Quantum Max Cut on an elongated square bipyramid

On 10 qubits, hᵢⱼ = (1 − SWAPᵢⱼ)/2 projects on a singlet. Bound the top eigenvalue λ of Σ hᵢⱼ over the 20 edges 1–2, 1–4, 1–5, 1–9, 2–3, 2–6, 2–9, 3–4, 3–7, 3–9, 4–8, 4–9, 5–6, 5–8, 5–10, 6–7, 6–10, 7–8, 7–10, 8–10.

Bounds are rounded outwards (lower ones down, upper ones up). Percentages come from the printed bounds, and the share of λ that the matching achieves is rounded down.

Any state's score bounds λ from below. A maximum cut, {1,3,6,8,9,10} | {2,4,5,7}, misses 1–9, 3–9, 6–10, 8–10, and scores 16/2 as a product state. Singlets on the matching 1–9, 2–6, 3–7, 4–8, 5–10 leave 1/4 on the other edges, and score 5 + 15/4 = 8.75.

From above, a star of d edges has Σh ≤ (d+1)/2, so the positive parts of 2⟨h⟩ − 1 form a fractional matching. Its dual, yᵢ + yⱼ ≥ 1 with y = 1/2 on every vertex, gives λ ≤ (20 + 5)/2 = 12.5.

Squares of Hermitian operators are nonnegative, and expand by h² = h and {hᵢⱼ, hᵢₖ} = (hᵢⱼ + hᵢₖ − hⱼₖ)/2. Images are under the 16 symmetries generated by (1 2)(3 4)(5 6)(7 8), (1 4 3 2)(5 8 7 6) and (1 5)(2 6)(3 7)(4 8)(9 10).
  (5 − 2(h₁,₂ + h₁,₄ + h₁,₅) − 3h₁,₉)² = 25 − 9(h₁,₂ + h₁,₄ + h₁,₅) − 12h₁,₉ − 2(h₂,₄ + h₂,₅ + h₄,₅) − 3(h₂,₉ + h₄,₉ + h₅,₉), weight 1, 8 images
The weighted sum is ≥ 0, with constant 8×25 = 200. Dropping non-edges, each coefficient of −h should reach 18:
  8 edges like 1–2: 2×9 = 18
  1–5, 2–6, 3–7, 4–8: 2×9 = 18
  8 edges like 1–9: 12 + 2×3 = 18
So λ ≤ 200/18 < 11.1112.

Diagonalization certifies 10.32283 ≤ λ ≤ 10.32284. Measured from the lower end, the stars are 21% off and these squares 7.6%. At level k of a hierarchy, a semidefinite program finds the best sum of squares of degree-k polynomials in Paulis or swaps:
  Pauli level 1 (8 moments): λ ≤ 14.7501, 43% off
  swap level 1 (73 moments): λ ≤ 10.5570, 2.3% off
  Pauli level 2 (73 moments): λ ≤ 10.4119, 0.86% off
  swap level 1 plus products of two edges (306 moments, 0.4 s): λ ≤ 10.32284, <0.001% off

Uncertified ⟨h⟩ at swap level 1 (in brackets, the top eigenstate), for one edge of each symmetry class: 0.53 (0.53) on 1–2, 0.71 (0.71) on 1–5, 0.43 (0.40) on 1–9.

Total spin 5 scores 0. For each lower total spin S, the top eigenvalue, and its bound from swap level 1 with ⟨hS²⟩ = S(S+1)⟨h⟩ imposed:
  S = 4, irrep [9,1], dimension 10 − 1 = 9: 3.5; bound 3.524
  S = 3, irrep [8,2], dimension 45 − 10 = 35: 6.417; bound 6.562
  S = 2, irrep [7,3], dimension 120 − 45 = 75: 8.550; bound 8.710
  S = 1, irrep [6,4], dimension 210 − 120 = 90: 9.953; bound 10.068
  S = 0, irrep [5,5], dimension 252 − 210 = 42: 10.323; bound 10.556
Only S = 0 has a bound reaching λ.

By the printed squares alone, the matching achieves 8.75/11.1112 ≥ 78.7% of λ.